A wire network of seven cells at flux 1/8 per square

· · · · 1 ·
2 3 4 1 1 5
2 6 7 1 1 ·
· · · 1 1 ·

Equal digits mark the unit squares of one cell, and thin wires follow the cells' outlines. With f = 1/8 flux quanta per square, bound the lowest eigenvalue λ of (−i d/ds − a)², where a is the vector potential along a wire and junctions are Kirchhoff. In a superconductor, λ sets the Little–Parks shift of Tc.

Bounds are rounded outwards (lower ones down, upper ones up). Percentages come from the printed bounds.

From the picture's lower left corner, the junctions are at A(1, 3), B(2, 3), C(3, 3), D(5, 3), E(1, 2), F(2, 2), G(3, 2), H(5, 2), I(1, 1), J(2, 1), K(3, 1). A ring of length P whose flux is δ from an integer costs at least (2πδ/P)². Share out each wire's kinetic energy among rings:

cells enclosed | wires | P | flux | level | share | share×level ≥
4 | BC BF CG FG | 4 | 1/8 | π²/256 | 1/10 | 0.0038
5 | DH DH′ | 4 | 1/8 | π²/256 | 2/5 | 0.0154
2, 6 | AE AI EF FJ IJ | 8 | 3/8 | 9π²/1024 | 1/5 | 0.0173
4, 7 | BC BF CG FJ GK JK | 6 | 1/4 | π²/144 | 1/10 | 0.0068
2, 6, 7 | AE AI EF FG GK IJ JK | 10 | 1/2 | π²/100 | 1/10 | 0.0098
4, 6, 7 | BC BF CG EF EI GK IJ JK | 8 | 3/8 | 9π²/1024 | 1/10 | 0.0086
1, 2, 3, 4, 5 | AB AI BC CD DH′ EF EI FG GK HK | 22 | 3/2 | π²/484 | 3/10 | 0.0061
1, 2, 3, 4, 7 | AB AI BC CD DH EF EI FJ HK JK | 20 | 3/2 | π²/400 | 1/10 | 0.0024
1, 2, 3, 6, 7 | AB AI BF CD CG DH FG HK IJ JK | 20 | 3/2 | π²/400 | 3/10 | 0.0074
1, 3, 4, 5, 6, 7 | AB AE BC CD DH′ EI HK IJ JK | 18 | 3/2 | π²/324 | 3/10 | 0.0091

No wire's shares may exceed 1 in all, and each wire collects share×level from every ring through it. The phase θ is for later.

wire | cells beside it | ℓ | θ = 2πf∫x dy | share used | cost per probability
AB | 3 | 1 | 0 | 1 | 0.0061 + 0.0024 + 0.0074 + 0.0091 = 0.0250
AE | 2, 3 | 1 | −π/4 | 3/5 | 0.0173 + 0.0098 + 0.0091 = 0.0362
AI | 2 | 4 | 0 | 1 | 0.0173 + 0.0098 + 0.0061 + 0.0024 + 0.0074 = 0.0430
BC | 4 | 1 | 0 | 1 | 0.0038 + 0.0068 + 0.0086 + 0.0061 + 0.0024 + 0.0091 = 0.0368
BF | 3, 4 | 1 | −π/2 | 3/5 | 0.0038 + 0.0068 + 0.0086 + 0.0074 = 0.0266
CD | 1 | 4 | −π/4 | 1 | 0.0061 + 0.0024 + 0.0074 + 0.0091 = 0.0250
CG | 1, 4 | 1 | −3π/4 | 3/5 | 0.0038 + 0.0068 + 0.0086 + 0.0074 = 0.0266
DH | 1, 5 | 1 | −5π/4 | 4/5 | 0.0154 + 0.0024 + 0.0074 = 0.0252
DH′ | 5 | 3 | −3π/2 | 1 | 0.0154 + 0.0061 + 0.0091 = 0.0306
EF | 3, 6 | 1 | 0 | 4/5 | 0.0173 + 0.0098 + 0.0086 + 0.0061 + 0.0024 = 0.0442
EI | 2, 6 | 1 | −π/4 | 4/5 | 0.0086 + 0.0061 + 0.0024 + 0.0091 = 0.0262
FG | 4, 7 | 1 | 0 | 4/5 | 0.0038 + 0.0098 + 0.0061 + 0.0074 = 0.0271
FJ | 6, 7 | 1 | −π/2 | 2/5 | 0.0173 + 0.0068 + 0.0024 = 0.0265
GK | 1, 7 | 1 | −3π/4 | 3/5 | 0.0068 + 0.0098 + 0.0086 + 0.0061 = 0.0313
HK | 1 | 5 | −7π/4 | 1 | 0.0061 + 0.0024 + 0.0074 + 0.0091 = 0.0250
IJ | 6 | 1 | 0 | 1 | 0.0173 + 0.0098 + 0.0086 + 0.0074 + 0.0091 = 0.0522
JK | 7 | 1 | 0 | 1 | 0.0068 + 0.0098 + 0.0086 + 0.0024 + 0.0074 + 0.0091 = 0.0441

The cheapest wire bounds the whole, so λ ≥ 0.0250, set by AB, CD and HK. From above, London's trial state has constant modulus. If its phase winds (1, 0, 0, 0, 0, 0, 0) times around the cells, its loop currents 2πj obey Kirchhoff's equations, with lengths as resistances and winding − flux as the source:

12j₁ − j₄ − j₅ − j₇ = 1 − 7/8
6j₂ − j₃ − j₆ = −1/4
−j₂ + 4j₃ − j₄ − j₆ = −1/8
−j₁ − j₃ + 4j₄ − j₇ = −1/8
−j₁ + 4j₅ = −1/8
−j₂ − j₃ + 4j₆ − j₇ = −1/8
−j₁ − j₄ − j₆ + 4j₇ = −1/8

Thus j ≈ (−0.004469, −0.071641, −0.089924, −0.073131, −0.032367, −0.089924, −0.073131), and Σj×(right side) ≈ 0.062161. Times 4π², over the total length 29, this gives λ ≤ 0.08463. The windings (1, 1, 0, 0, 0, 0, 0) give the next-lowest value, 0.1492.

Solving on each wire gives an exact count. The levels below k² number Σ⌊kℓ/π⌋ plus the negative pivots of the Hermitian matrix with diagonal Σ cot kℓ and off-diagonals −Σexp(iθ)/sin kℓ.

Here every kℓ is below π, so only the pivots count.

k | pivots, A to K | count
0.2206 | 9.74, 11.2, 7.88, 6.35, 10.7, 12.8, 8.26, 0.798, 6.99, 7.66, 0.0021 | 0
0.2207 | 9.74, 11.2, 7.88, 6.35, 10.7, 12.8, 8.25, 0.797, 6.98, 7.65, −0.0083 | 1

The count gives 0.048664 ≤ λ ≤ 0.048709. The rings reach 51% of that upper bound, and London's exceeds it by 74%.

The three methods at this and other fields:

flux f | rings' bound, best shares | λ | London's bound | windings
1/12 | 0.0201 | 0.0427 to 0.0428 | 0.0487 | (1, 0, 0, 0, 0, 0, 0)
1/8 | 0.0261 | 0.048664 to 0.048709 | 0.0847 | (1, 0, 0, 0, 0, 0, 0)
1/6 | 0.0448 | 0.0735 to 0.0736 | 0.166 | (1, 1, 0, 0, 0, 0, 0)
1/4 | 0.0366 | 0.102 to 0.103 | 0.208 | (2, 1, 0, 0, 0, 0, 0)
1/3 | 0.0291 | 0.151 to 0.152 | 0.305 | (2, 1, 0, 0, 0, 0, 1)
5/12 | 0.0257 | 0.160 to 0.161 | 0.322 | (3, 1, 0, 1, 0, 1, 0)
1/2 | 0.0647 | 0.171 to 0.172 | 0.330 | (4, 1, 0, 1, 0, 1, 0)